Temple and Lehmann bounds for a potential that changes its power in two dimensions, |m| = 1

In the continuum in two dimensions, H = −∇² + V(r) (ħ = 1, mass ½), with V(r) = 0.5r√(1 + r). Bound the lowest level E with |m| = 1, using N-term polynomials in r times r^(3/2) e^(−r) or in r² times r^(3/2) e^(−0.25r²) as reduced radial functions. Errors are relative to the kinetic energy.

Bounds are rounded outwards (lower ones down, upper ones up), and Temple's parameter ρ is rounded down. Errors and the gap come from the printed numbers.

Temple's bound, E ≥ ⟨H⟩ − σ²/(ρ − ⟨H⟩) with σ² = ⟨H²⟩ − ⟨H⟩², follows from (H − E)(H − ρ) ≥ 0. It needs a ρ above ⟨H⟩ and no higher than the rest of this sector's spectrum. Interval arithmetic shows V + 0.75/r² ≥ 11.8277 + 0.01831104/sinh²(0.17r) − 11.322731 sech²(0.17r). That Pöschl–Teller potential, a constant plus α²s(s − 1)/sinh²(αr) − α²b(b + 1) sech²(αr) with α = 0.17, s = 1.44 and b = 19.3, adds −α²(b − s − 2n)² to that constant for n nodes. It therefore has its second level at 11.8277 − (0.17·15.86)² ≈ 4.558, so take ρ = 4.55. For reference, node counting gives 2.64698938 < E < 2.64698940, with a kinetic energy near 1.06. The tables give the N-term Ritz upper bound, that state's variance and Temple bound, and Lehmann's lower bound. Brackets give errors from the middle of the node count's interval.

For u = r^(3/2) e^(−r), Hu/u = 3/r − 1 + 0.5r√(1 + r). ⟨1/r⟩ = 2/3 ≈ 0.666667 and ⟨r√(1 + r)⟩ ≈ 3.69616, so ⟨H⟩ ≈ 2.84808. The square is 9/r² − 6/r + 1 + 3√(1 + r) − r√(1 + r) + r²(0.25 + 0.25r), so ⟨H²⟩ ≈ 6.00000 − 4.00000 + 1.00000 + 5.12834 − 3.69616 + 5.00000 ≈ 9.4322 and σ² ≈ 1.3206. Temple subtracts 1.3206/1.7019 ≈ 0.7760.
With u normalized and ru added, the matrices of 1, H and H² are S ≈ [[1, 2], [2, 5]], H ≈ [[2.84808, 5.94358], [5.94358, 17.7433]] and G ≈ [[9.43218, 19.2083], [19.2083, 74.4858]]. From the unrounded entries, Ritz's equation is λ² − 8.20932λ + 15.2080 ≈ 0. Lehmann's bound, the best Temple bound in the span, is the root below ρ of det(G − ρH − λ(H − ρS)), here λ² − 14.6852λ + 27.2980 ≈ 0.
N | Ritz | its σ² | its Temple bound | Lehmann
1 | 2.85 (19%) | 1.32 | 2.07 (54%) | 2.07 (54%)
2 | 2.83 (17%) | 1.64 | 1.87 (73%) | 2.18 (44%)
3 | 2.716 (6.5%) | 0.463 | 2.46 (18%) | 2.582 (6.1%)
4 | 2.6572 (0.96%) | 0.137 | 2.584 (5.9%) | 2.622 (2.4%)
6 | 2.6519 (0.46%) | 0.0917 | 2.603 (4.1%) | 2.6388 (0.77%)
8 | 2.64723 (0.023%) | 0.00874 | 2.6426 (0.41%) | 2.6455 (0.14%)
At N = 8 (1.1 s), the Ritz state's innermost 1% of probability carries 66% of σ², and its outermost 1% carries 20%.

For u = r^(3/2) e^(−0.25r²), Hu/u = 2 − 0.25r² + 0.5r√(1 + r). ⟨r²⟩ = 4 and ⟨r√(1 + r)⟩ ≈ 3.304606, so ⟨H⟩ ≈ 2.652303. The square is 4 − r² + 0.0625r⁴ + 2r√(1 + r) − 0.25r³√(1 + r) + r²(0.25 + 0.25r), so ⟨H²⟩ ≈ 4.000000 − 4.000000 + 1.500000 + 6.609212 − 4.408457 + 3.349964 ≈ 7.05072 and σ² ≈ 0.01601. Temple subtracts 0.01601/1.898 ≈ 0.008435.
Adding r²u gives S ≈ [[1, 4], [4, 24]], H ≈ [[2.6523, 10.8169], [10.8169, 80.8618]] and G ≈ [[7.05072, 29.7019], [29.7019, 293.984]]. From the unrounded entries, Ritz's equation is λ² − 7.247714λ + 12.18303 ≈ 0. Lehmann's is λ² − 7.742356λ + 13.47976 ≈ 0.
N | Ritz | its σ² | its Temple bound | Lehmann
1 | 2.65231 (0.50%) | 0.0160 | 2.6438 (0.30%) | 2.6438 (0.30%)
2 | 2.64954 (0.24%) | 0.0108 | 2.6438 (0.30%) | 2.6438 (0.30%)
3 | 2.64734 (0.033%) | 0.00238 | 2.64608 (0.086%) | 2.64630 (0.065%)
4 | 2.64710 (0.010%) | 0.00100 | 2.64657 (0.040%) | 2.64659 (0.038%)
6 | 2.6470065 (0.0016%) | 0.000241 | 2.64687 (0.011%) | 2.64688 (0.010%)
8 | 2.6469941 (0.00044%) | 0.0000891 | 2.646947 (0.0040%) | 2.646947 (0.0040%)
At N = 8 (1.1 s), the Ritz state's innermost 1% of probability carries 44% of σ², and its outermost 1% carries 11%. The node count's ρ = 4.59 would take Lehmann's bound to 2.646952 (0.0035%).

With ρ = 4.55, the tables give at best 2.646947 ≤ E ≤ 2.6469941, a gap of 0.0044%.